A ground-state bootstrap for a spin-½ chain with XX, ZZ and Z terms

Each site n ∈ ℤ has a spin ½, with Pauli matrices Xₙ, Yₙ, Zₙ, and

H = Σₙ [XₙXₙ₊₁ + 1.5 ZₙZₙ₊₁ + 0.5 Zₙ].

Without a trial state, bound ⟨ZₙZₙ₊₁⟩ and the energy per site, e, in every translation-invariant ground state.

Bounds are rounded outwards (lower ones down, upper ones up). Widths and percentages come from the printed bounds.

A ground state is stationary and no local operator A can lower its energy, so ⟨[H, A]⟩ = 0 and ⟨A†[H, A]⟩ ≥ 0. Here

[H, Xₙ] = 2i(0.5Yₙ + 1.5Zₙ₋₁Yₙ + 1.5YₙZₙ₊₁),
[H, Yₙ] = 2i(−0.5Xₙ + Xₙ₋₁Zₙ − 1.5Zₙ₋₁Xₙ − 1.5XₙZₙ₊₁ + ZₙXₙ₊₁),
[H, Zₙ] = 2i(−Xₙ₋₁Yₙ − YₙXₙ₊₁).

A semidefinite program over locally translation-invariant density matrices on three spins gives only ⟨ZₙZₙ₊₁⟩ ≥ −1. Each line adds one equation, or the real part of one inequality, rescaled and with its strings translated to the origin. It was picked for its gain and brevity, from up to 12 violated ones tried at that step. Its value at the previous optimum and the program's new bound follow. Any last steps that gained almost nothing are left out.
- A = 2Z₁ − 2Z₂ + iY₁X₂: ⟨Z₁ + 18X₁X₂ + 8Y₁Y₂ − Z₁Z₂ + 4X₁X₃⟩ ≤ −4 (was 1.00), and now ⟨ZₙZₙ₊₁⟩ ≥ −0.981.

Starting afresh from ⟨ZₙZₙ₊₁⟩ ≤ 1:
- A = 3X₁ − iY₁Z₂: ⟨8Z₁ + 2X₁X₂ + 30Z₁Z₂ + 9Z₁Z₃⟩ ≤ −9 (was 39.00), and now ⟨ZₙZₙ₊₁⟩ ≤ 0.009.
- A = 2X₁X₂ + 2Y₁Y₂ − Z₁Z₂: ⟨5X₁X₂ + 12Z₁Z₂ + 4X₁X₃ − 12Z₁Z₃⟩ ≤ 0 (was 14.14), and now ⟨ZₙZₙ₊₁⟩ ≤ −0.086.
- A = X₁ − 2X₂ + 2iZ₁Y₂: ⟨17Z₁ + 4X₁X₂ + 12Y₁Y₂ + 54Z₁Z₂ + 24Z₁Z₃⟩ ≤ −24 (was −21.03), and now ⟨ZₙZₙ₊₁⟩ ≤ −0.096.
- A = X₂ + 2iY₂ + 2X₁Z₂: ⟨19Z₁ − 30X₁X₂ + 26Y₁Y₂ − 54Z₁Z₂ − 16X₁X₃ + 6X₁X₂Z₃ + 4X₁Z₂X₃ + 6Z₁Y₂Y₃⟩ ≥ 12 (was 2.12), and now ⟨ZₙZₙ₊₁⟩ ≤ −0.109.

Starting afresh from e ≤ 2.155:
- A = 2X₁ + X₁Z₂ − 2iY₁Z₂: ⟨53Z₁ + 20X₁X₂ + 58Z₁Z₂ + 24Z₁Z₃ + 8Z₁X₂X₃ + 12Z₁Z₂Z₃⟩ ≤ −28 (was 143.56), and now e ≤ −0.102.
- A = 2Z₁ − iX₁Y₂ + iY₁X₂: ⟨6X₁X₂ + Y₁Y₂ + Z₁Z₂ + 2X₁X₃ − 3Z₁Z₃⟩ ≤ −2 (was 4.10), and now e ≤ −0.408.
- A = 2Y₂ + 2iZ₁X₂ − Z₁Y₂: ⟨19Z₁ − 36X₁X₂ + 16Y₁Y₂ − 50Z₁Z₂ − 24Z₁Z₃ + 8X₁X₂Z₃ + 8Z₁X₂X₃ + 12Z₁Z₂Z₃⟩ ≥ 20 (was −12.03), and now e ≤ −0.542.

The state may be averaged over complex conjugation and over the Pauli strings that commute with H, which settles many equations. With the remaining ones that fit the window (for single strings A within it), and the inequalities of all A on k adjacent spins, the bounds are as follows. Widths are those of e, relative to the estimate |e| ≈ 1.67227 from the trial state below.

spins | k | equations | ⟨ZₙZₙ₊₁⟩ | e | width / |e| | time
3 | 2 | 2 | −0.979 to −0.189 | −1.810 to −0.893 | 55% | 0.08 s
4 | 3 | 10 | −0.917 to −0.417 | −1.804 to −1.260 | 33% | 0.3 s
5 | 3 | 44 | −0.898 to −0.483 | −1.716 to −1.329 | 23% | 0.6 s
6 | 3 | 184 | −0.893 to −0.527 | −1.716 to −1.380 | 20% | 7 s

A matrix-product state of bond dimension 32 has ⟨ZₙZₙ₊₁⟩ = −0.8760 and proves e ≤ −1.67227. On six spins:

conditions | ⟨ZₙZₙ₊₁⟩
equations only | −0.945 to 0.939
equations, k = 1 | −0.945 to 0.031
equations, k = 2 | −0.939 to −0.309
equations, k = 3 | −0.893 to −0.527
e ≤ −1.67227 only | −0.948 to −0.671
equations, k = 3, e ≤ −1.67227 | −0.891 to −0.758

The interval from commutators, of width 0.366, is 1.3 times wider than the one from the trial energy, of width 0.277. On six spins positivity alone gives e ≥ −1.716, and commutators add nothing to these digits. Without a trial state, the best bounds are −0.893 ≤ ⟨ZₙZₙ₊₁⟩ ≤ −0.527 and −1.716 ≤ e ≤ −1.380. They come from the first table's row for six spins. The programs' certificates are not printed.